Moment hierarchy for the spin-1/2 Heisenberg model on the pendant-spin hyperoctagon lattice, J = (0.5, 1)

Spins 1/2 sit on the infinite hyperoctagon lattice with one extra site hanging from every site. Its 3D cell has eight sites (A1 to A4, B1 to B4), and A3(0,1,0) is A3 shifted by (0,1,0) cells. Each cell's ten bonds form two symmetry classes:
class 1, J₁ = 0.5: A1–A2, A1–A3(0,1,0), A1–A4(−1,0,−1), A2–A3, A2–A4(−1,0,0), A3–A4 (making a connected net)
class 2, J₂ = 1: A1–B1, A2–B3, A3–B2, A4–B4 (to the pendant sites, making dimers)
H = Σ J Sᵢ·Sⱼ counts each bond once, with ħ = 1. Bound the ground-state energy per site, e.

Bounds and proved ranges are rounded outwards (lower ends down, upper ends up), and a tiny safety margin can shift even round values. Gaps and percentages come from the printed numbers.

Let c₁, c₂ be the means of ⟨S·S⟩ over each class. Then e = 0.375 c₁ + 0.5 c₂. Squares give a first bound. Their four-spin terms cancel by S×S = iS, and an unbonded pair is given its extreme S·S.
Let S be A1's spin, and L₁ the sum over A2, A3(0,1,0), A4(−1,0,−1) and L₂ the spin of B1. For U = −1.7 S − 0.1 L₁ − 0.5 L₂ + iS×(0.3 L₁ + L₂) and V = 0.9 + S·(0.3 L₁ + L₂),
  0 ≤ U†·U + V² = 2.9775 + 1.75 S·L₁ + 4.9 S·L₂ + 0.0775 L₁² + 0.55 L₁·L₂ + L₂².
On average S·L₁ = 3c₁, S·L₂ = c₂, L₁² ≤ 3.75, L₁·L₂ ≤ 0.75 and L₂² = 0.75, so 5.25 c₁ + 4.9 c₂ ≥ −4.430625.
Multiplying by 1/14 gives e ≥ −0.31648 + R, with the remainder R = 0.15 c₂. Since c₂ ≥ −3/4, R ≥ −0.1125. So e ≥ −0.4290.

Any state bounds e from above. These repeat a unit along the given cell vectors, perhaps with commuting or disjoint gates on top, so that interval arithmetic can evaluate them on the infinite lattice.
optimized unit | repeated by | e ≤
16 unentangled spins | (1,1,0) (1,0,1) (0,1,1) | −0.2187
16 spins with 20 commuting gates exp(−iθSᶻSᶻ), one a bond, in local axes | (1,1,0) (1,0,1) (0,1,1) | −0.375 + 10⁻⁶
one 16-site cluster | (1,1,2) (1,0,0) (0,1,0) | −0.3864
one 14-site and one 10-site cluster joined by four 4-site gates | (1,1,2) (1,0,0) (0,1,−1) | −0.3908

The matrix ⟨P†Q⟩ over any list of operators is positive semidefinite in every state. A ground state averaged over symmetries keeps its energy, so entries can be equated under translations and 24 point operations, and many vanish or coincide by spin symmetries and time reversal. Optimizing over the remaining entries, or moments, is a semidefinite program, whose dual certificate is verified in interval arithmetic. Lists are centred on A1 and B1, with 1 included, and reach is the sum of an operator's sites' distances from the centre, in bonds. For example, with A1, A2, B1 as sites 0 to 2, the matrix's real part, summed over components, includes
P \ Q | S₀ | S₁ | S₂ | iS₀×S₁ | iS₀×S₂
S₀ | 3/4 | c₁ | c₂ | −c₁ | −c₂
S₁ | c₁ | 3/4 | ⟨S₁·S₂⟩ | c₁ | 0
S₂ | c₂ | ⟨S₁·S₂⟩ | 3/4 | 0 | c₂
iS₀×S₁ | −c₁ | c₁ | 0 | 3/8 − (1/2)c₁ | (1/2)⟨S₁·S₂⟩
iS₀×S₂ | −c₂ | 0 | c₂ | (1/2)⟨S₁·S₂⟩ | 3/8 − (1/2)c₂

rung | operators added (how many at each centre) | moments | e ≥ | relative gap to −0.3908 | uncertified c₁, c₂ | seconds
1 | Sᵢ to reach 1 (5+2) | 4 | −0.6563 | 68% | −0.75, −0.75 | <0.1
2 | Sᵢ to reach 5 (127+68) | 173 | −0.6563 | 68% | −0.75, −0.75 | 0.2
3 | Sᵢ·Sⱼ on bonds to reach 7 (67+31) | 281 | −0.4741 | 21% | −0.39, −0.65 | 0.3
4 | Sᵢ×Sⱼ on bonds to reach 7 (67+31) | 497 | −0.3951 | 1.1% | −0.11, −0.70 | 1
5 | rank-2 SᵢSⱼ on bonds to reach 7 (67+31) | 497 | −0.3951 | 1.1% | −0.11, −0.70 | 1
6 | products of spins two steps apart to reach 2 (45+9) | 799 | −0.3950 | 1.1% | −0.11, −0.71 | 2
7 | three-spin products to reach 3 (60+12) | 1261 | −0.3946 | 0.97% | −0.11, −0.71 | 3
8 | Sᵢ to reach 6 (210+127); Sᵢ·Sⱼ on bonds to reach 9 (139+67); Sᵢ×Sⱼ on bonds to reach 9 (139+67); rank-2 SᵢSⱼ on bonds to reach 9 (139+67); products of spins two steps apart to reach 4 (126+45); three-spin products to reach 6 (168+60) | 4254 | −0.3945 | 0.95% | −0.11, −0.71 | 59
Rank 2 is the symmetric traceless part of the tensor product, and pairs two steps apart get all three products. Three-spin products live on connected triples, as Sᵢ(Sⱼ·Sₖ) and Sᵢ·(Sⱼ×Sₖ). The levels of a two-arm star require c₁ + c₂ ≥ −1, but rungs 1, 2 and 3 have −1.50, −1.50 and −1.04. Rung 4 has −0.81.

Starting from rung 7's −0.3946, each group of operators is either dropped or extended by one shell, and the extensions' gains were used to choose rung 8:
operators | e ≥ if dropped | next reach (how many) | moments | e ≥ if extended
Sᵢ | −0.3953 | 6 (210+127) | 1691 | −0.3946
Sᵢ·Sⱼ on bonds | −0.3946 | 9 (139+67) | 1458 | −0.3946
Sᵢ×Sⱼ on bonds | −0.3958 | 9 (139+67) | 1653 | −0.3945
rank-2 SᵢSⱼ on bonds | −0.3946 | 9 (139+67) | 1850 | −0.3946
products of spins two steps apart | −0.3946 | 4 (126+45) | 1739 | −0.3946
three-spin products | −0.3950 | 5 (96+24) | 1626 | −0.3945
Dropping Sᵢ×Sⱼ on bonds costs most, 0.0012 or 32% of that rung's gap. Adding Sᵢ·Sⱼ on bonds gained 0.1822 at first, but none of that is lost by dropping them now.

Rung 8 raises the −0.4290 worked out above to −0.3945, with a separate certificate that isn't printed. So −0.3945 ≤ e ≤ −0.3908, which is 0.1721 to 0.1758 below the unentangled state's −0.2187. Quantum Monte Carlo on 1728 sites at temperature 1/40 gives an uncertified −0.3943 ± 0.0001, 5.4% of the way from the lower bound to the upper. Minimizing and maximizing a mean under rung 7 and e ≤ −0.3908 bounds it too.
symmetry-averaged mean | rung 8, uncertified | best trial state | proved range
c₁ | −0.108 | −0.086 | −0.161 to −0.060
c₂ | −0.708 | −0.717 | −0.737 to −0.661
S·S on A1–B3 (2 steps) | 0.094 | not run | 0.055 to 0.133
S·S on A1–A3 (2 steps) | 0.021 | not run | −0.015 to 0.064
S·S on A1–B2 (3 steps) | −0.021 | not run | −0.070 to 0.016
S·S on A1–A4 (3 steps) | −0.005 | not run | −0.056 to 0.035
S·S on A1–B4 (4 steps) | 0.006 | not run | not run

At other values of J₁, rung 7 and a state with commuting gates, its repeating unit and angles chosen afresh for each row, give these bounds, beside the rung's uncertified means:
J₁ | e ≥ | e ≤ | relative gap | c₁ | c₂ | S·S on A1–B3
−0.1 | −0.3757 | −0.3749 | 0.21% | 0.02 | −0.75 | −0.02
0.1 | −0.3758 | −0.3749 | 0.24% | −0.02 | −0.75 | 0.02
0.3 | −0.3818 | −0.3749 | 1.8% | −0.06 | −0.74 | 0.06
0.7 | −0.4150 | −0.3860 | 7.5% | −0.16 | −0.66 | 0.13
0.9 | −0.4444 | −0.4150 | 7.1% | −0.23 | −0.58 | 0.17
1.3 | −0.5254 | −0.4942 | 6.3% | −0.30 | −0.46 | 0.21